10 repelling beads joined by 9 springs into a tree

Classical beads a to j move in three dimensions. Each of the springs ab, bc, bj, cd, de, dg, dh, di, ef has the energy r²/2, and each of the 45 pairs of beads adds 1/r, r being their distance. Springs can cross. Enclose the lowest energy E₀.

Bounds are rounded outwards (lower ones down, upper ones up), the best c down, and energies in other dimensions up. Unless stated otherwise, gaps come from the printed bounds.

For any w > 0, 1/r ≥ m(w) − wr²/2 with m = (3/2)w^(1/3), and equality at w = 1/r³. Giving each pair a weight w leaves Σ m(w) plus a quadratic form in the positions, with the matrix Ω = L − L(w), where L is the springs' graph Laplacian and L(w) that of the weights. So Ω ⪰ 0 proves E₀ ≥ Σ m(w).

Equal weights. The degrees are 1, 3, 2, 5, 2, 1, 1, 1, 1, 1, and det(λ − L) = λ(λ − 1)³(λ⁶ − 15λ⁵ + 81λ⁴ − 195λ³ + 209λ² − 85λ + 10). Its lowest nonzero root, 0.19669, must cover the eigenvalue 10w of L(w), so w = 0.01966 (rounded down) and E₀ ≥ 18.21.

Paths. There are 9, 15, 10, 9, 2 pairs at graph distances D = 1, 2, 3, 4, 5. Try w = c/D³. By Cauchy–Schwarz a pair's r² is at most D times the sum of r² along a shortest path, so it loads each spring there by c/D², shared equally among such paths. The loads, divided by c, are
cd: 1 + 5/4 + 7/9 + 9/16 + 2/25 = 3.6703
de: 1 + 5/4 + 5/9 + 3/16 + 2/25 = 3.0731
bc: 1 + 3/4 + 6/9 + 9/16 + 2/25 = 3.0592
dg dh di: 1 + 4/4 + 2/9 + 2/16 = 2.3472
ab bj: 1 + 2/4 + 1/9 + 4/16 + 1/25 = 1.9011
ef: 1 + 1/4 + 4/9 + 1/16 + 2/25 = 1.8369
Loads up to 1 keep Ω ⪰ 0, so c ≈ 0.2725. The unrounded c gives m ≈ 0.9724, 0.4862, 0.3241, 0.2431, 0.1945 and E₀ ≥ 21.86. Testing Ω directly allows c = 0.3759, for 24.33.

Free weights. E is convex in the Gram matrix of the beads, so its minimum in 9 dimensions is easy to find, and its unrounded distances give the best w, here rounded down.
pairs | D | r | w | m | r in 3D
ab bj | 1 | 1.227 | 0.541 | 1.2222 | 1.23
bc | 1 | 1.546 | 0.27 | 0.9695 | 1.55
cd | 1 | 1.744 | 0.188 | 0.8593 | 1.78
de | 1 | 1.590 | 0.248 | 0.9424 | 1.64
dg dh di | 1 | 1.330 | 0.424 | 1.1269 | 1.30
ef | 1 | 1.204 | 0.573 | 1.2459 | 1.21
ac cj | 2 | 2.546 | 0.0606 | 0.5892 | 2.55
aj | 2 | 1.796 | 0.172 | 0.8342 | 1.79
bd | 2 | 3.291 | 0.028 | 0.4555 | 3.33
ce | 2 | 2.958 | 0.0386 | 0.5069 | 3.42
cg ch ci | 2 | 2.457 | 0.0674 | 0.6104 | 2.26–2.27
df | 2 | 2.793 | 0.0458 | 0.5367 | 2.85
eg eh ei | 2 | 2.233 | 0.0898 | 0.6717 | 2.03–2.04
gh gi hi | 2 | 2.040 | 0.117 | 0.7336 | 2.24–2.26
ad dj | 3 | 4.223 | 0.0132 | 0.3545 | 4.26–4.27
be | 3 | 4.409 | 0.0116 | 0.3396 | 4.97
bg bh bi | 3 | 3.856 | 0.0174 | 0.3887 | 3.64–3.65
cf | 3 | 4.073 | 0.0148 | 0.3683 | 4.63
fg fh fi | 3 | 3.273 | 0.0285 | 0.4582 | 3.06–3.07
ae ej | 4 | 5.294 | 0.00674 | 0.2833 | 5.87–5.88
ag ah ai gj hj ij | 4 | 4.737 | 0.0094 | 0.3166 | 4.27–4.79
bf | 4 | 5.443 | 0.0062 | 0.2756 | 6.18
af fj | 5 | 6.283 | 0.00403 | 0.2387 | 7.07–7.08
Ω has the diagonal 0.174, 1.55, 1.165, 3.192, 0.846, 0.267, 0.12, 0.12, 0.12, 0.174, and exact elimination finds only the positive pivots 0.174, 0.341, 0.190, 0.509, 0.428, 0.0005, 0.002, 0.002, 0.0004. So E₀ ≥ 26.57. Weights of 14 digits (<0.01 s) give 26.59, and with the best of 150 descents in 3D,
26.59 ≤ E₀ ≤ 26.71.

Relative to the upper bound, the gap is 32% with equal weights, 18% with paths, 8.9% with the best c and 0.45% with free weights. The relaxed optimum spans 5 dimensions (numerically), with Σx² = 43.7, 5.96, 2.08, 2.08, 1.61 along its principal axes. The trial has Σx² = 52.2, 4.10, 2.56. Of the gap, from unrounded values, 0.7% is the quadratic form Ω, and the tangents lose 99.3%, led by the rows of gh (19.2%), eg (15.2%) and cg (10.9%). The best energies found in 1D (30.72) and in 2D (27.08) obey the same bound.